A local energy with a node for a quartic-plus-sextic potential in two dimensions

(a) A particle in two dimensions has H = −∇² + V with V = 2r⁶ − r⁴ (ħ²/2m = 1). E₀ < E₁ < … are its levels among radial states. Bound the excited level E₁.
(b) E₀ < E₁ < … are its levels with angular momentum ℓ = 1. The rest is as in (a).

Bounds are rounded outwards (lower ones down, upper ones up). Gaps and percentages come from the rounded numbers as printed.

(a) Here ∇²ψ = ψ″ + ψ′/r, with weight r.

Let ξ = P exp(−∫W dr) have one node. States that vanish at ξ's node form a subspace of codimension one, on which Barta's argument works on each side, so E₁ ≥ inf U with U = Hξ/ξ = V + div W − W² + (2WP′ − ∇²P)/P and div W = W′ + W/r. W is chosen to cancel the pole, and primes mean d/dr.

Take P = r² − 1/2 and W = 2r. Then
  2WP′ − ∇²P = 8r² − 4 = 8(r² − 1/2)
  V + div W − W² = 2r⁶ − r⁴ − 4r² + 4
  U = 2r⁶ − r⁴ − 4r² + 12
  U − 9 = 2r⁶ − r⁴ − 4r² + 3 = (r² − 1)²(2r² + 3) ≥ 0
so E₁ ≥ 9.

Take P = r² − 9/20 and W = 4r³/5 + 419r/225. Then
  2WP′ − ∇²P = 16r⁴/5 + 1676r²/225 − 4 = (16r²/5 + 80/9)(r² − 9/20)
  V + div W − W² = 34r⁶/25 − 4477r⁴/1125 − 13561r²/50625 + 838/225
  U = 34r⁶/25 − 4477r⁴/1125 + 148439r²/50625 + 946/75
  U − 946/75 = 34r⁶/25 − 4477r⁴/1125 + 148439r²/50625 = (34/25)r²(r² − 4477/3060)² + 5767r²/275400 ≥ 0
so E₁ ≥ 946/75 > 12.61.

Upper bound. The eigenvalues of H on any two-dimensional subspace, its Ritz values, lie above E₀ and E₁ in turn. Take φ = e^(−3r²/2) and the orthogonal χ = (r² − 1/3)φ. Matrix elements are taken as (g, Hh) = ∫(g′h′ + Vgh). Averaging over the normalized φ², ⟨rⁿ⁺²⟩/⟨rⁿ⟩ = (n + 2)/6, so ⟨r²⟩ = 1/3, ⟨r⁴⟩ = 2/9, ⟨r⁶⟩ = 2/9, ⟨r⁸⟩ = 8/27 and ⟨r¹⁰⟩ = 40/81. Then
  (φ, Hφ) = ⟨2r⁶ − r⁴ + 9r²⟩ = 4/9 − 2/9 + 3 = 29/9
  (φ, Hχ) = ⟨2r⁸ − 5r⁶/3 + 28r⁴/3 − 9r²⟩ = 16/27 − 10/27 + 56/27 − 3 = −19/27
  (χ, Hχ) = ⟨2r¹⁰ − 7r⁸/3 + 89r⁶/9 − 163r⁴/9 + 9r²⟩ = 80/81 − 56/81 + 178/81 − 326/81 + 3 = 119/81
  ‖χ‖² = ⟨r⁴ − 2r²/3 + 1/9⟩ = 2/9 − 2/9 + 1/9 = 1/9
The Ritz values solve (E − 29/9)(E − 119/9) = 361/81, so E₀ ≤ 74/9 − √(5² + 361/81) = 74/9 − √2386/9 < 2.80 and E₁ ≤ 74/9 + √(5² + 361/81) = 74/9 + √2386/9 < 13.65.

So 12.61 ≤ E₁ ≤ 13.65, a gap of 10% of the spacing E₁ − E₀ (10.3). Numerically (uncertified) E₁ ≈ 13.017. On the same scale the lower bounds 9.00 and 12.61 miss it by 39% and 4.0%, and the upper by 6.1%.

(b) Writing ψ = re^(iθ)f(r) makes f a radial function in 4 dimensions, with ∇²f = f″ + 3f′/r and weight r³.

States that vanish at ξ's node form a subspace of codimension one, on which Barta's argument works on each side, so E₁ ≥ inf U with U = Hξ/ξ = V + div W − W² + (2WP′ − ∇²P)/P and div W = W′ + 3W/r.

Take P = r² − 2/3 and W = 3r. Then
  2WP′ − ∇²P = 12r² − 8 = 12(r² − 2/3)
  V + div W − W² = 2r⁶ − r⁴ − 9r² + 12
  U = 2r⁶ − r⁴ − 9r² + 24
  U − 119/8 = 2r⁶ − r⁴ − 9r² + 73/8 = 2r²(r² − 3/2)² + 5(r² − 27/20)² + 1/80 ≥ 0
so E₁ ≥ 119/8 > 14.87.

Take P = r² − 11/15 and W = 5r³/6 + 419r/198. Then
  2WP′ − ∇²P = 10r⁴/3 + 838r²/99 − 8 = (10r²/3 + 120/11)(r² − 11/15)
  V + div W − W² = 47r⁶/36 − 2689r⁴/594 + 20459r²/39204 + 838/99
  U = 47r⁶/36 − 2689r⁴/594 + 151139r²/39204 + 1918/99
  U − 115/6 = (r² − 7/4)²(47r²/36 + 101/2376) + 3581r²/627264 + 2923/38016 ≥ 0
so E₁ ≥ 115/6 > 19.16.

Upper bound. Take φ = √r·e^(−2r²) and the orthogonal χ = (r² − 5/8)φ. Averaging over the normalized φ², ⟨rⁿ⁺²⟩/⟨rⁿ⟩ = (n + 5)/8, so ⟨1/r²⟩ = 8/3, ⟨r²⟩ = 5/8, ⟨r⁴⟩ = 35/64, ⟨r⁶⟩ = 315/512, ⟨r⁸⟩ = 3465/4096 and ⟨r¹⁰⟩ = 45045/32768. Then
  (φ, Hφ) = ⟨2r⁶ − r⁴ + 16r² − 4 + 1/(4r²)⟩ = 315/256 − 35/64 + 10 − 4 + 2/3 = 5645/768
  (φ, Hχ) = ⟨2r⁸ − 9r⁶/4 + 133r⁴/8 − 22r² + 15/4 − 5/(32r²)⟩ = 3465/2048 − 2835/2048 + 4655/512 − 55/4 + 15/4 − 5/12 = −3125/3072
  (χ, Hχ) = ⟨2r¹⁰ − 7r⁸/2 + 577r⁶/32 − 2585r⁴/64 + 55r²/2 − 25/8 + 25/(256r²)⟩ = 45045/16384 − 24255/8192 + 181755/16384 − 90475/4096 + 275/16 − 25/8 + 25/96 = 76585/24576
  ‖χ‖² = ⟨r⁴ − 5r²/4 + 25/64⟩ = 35/64 − 25/32 + 25/64 = 5/32
The Ritz values solve (E − 5645/768)(E − 15317/768) = 1953125/294912, so E₀ ≤ 10481/768 − √((403/64)² + 1953125/294912) < 6.85 and E₁ ≤ 10481/768 + √((403/64)² + 1953125/294912) < 20.45.

So 19.16 ≤ E₁ ≤ 20.45, a gap of 9.8% of the spacing E₁ − E₀ (13.2). Numerically (uncertified) E₁ ≈ 19.885. On the same scale the lower bounds 14.87 and 19.16 miss it by 38% and 5.5%, and the upper by 4.3%.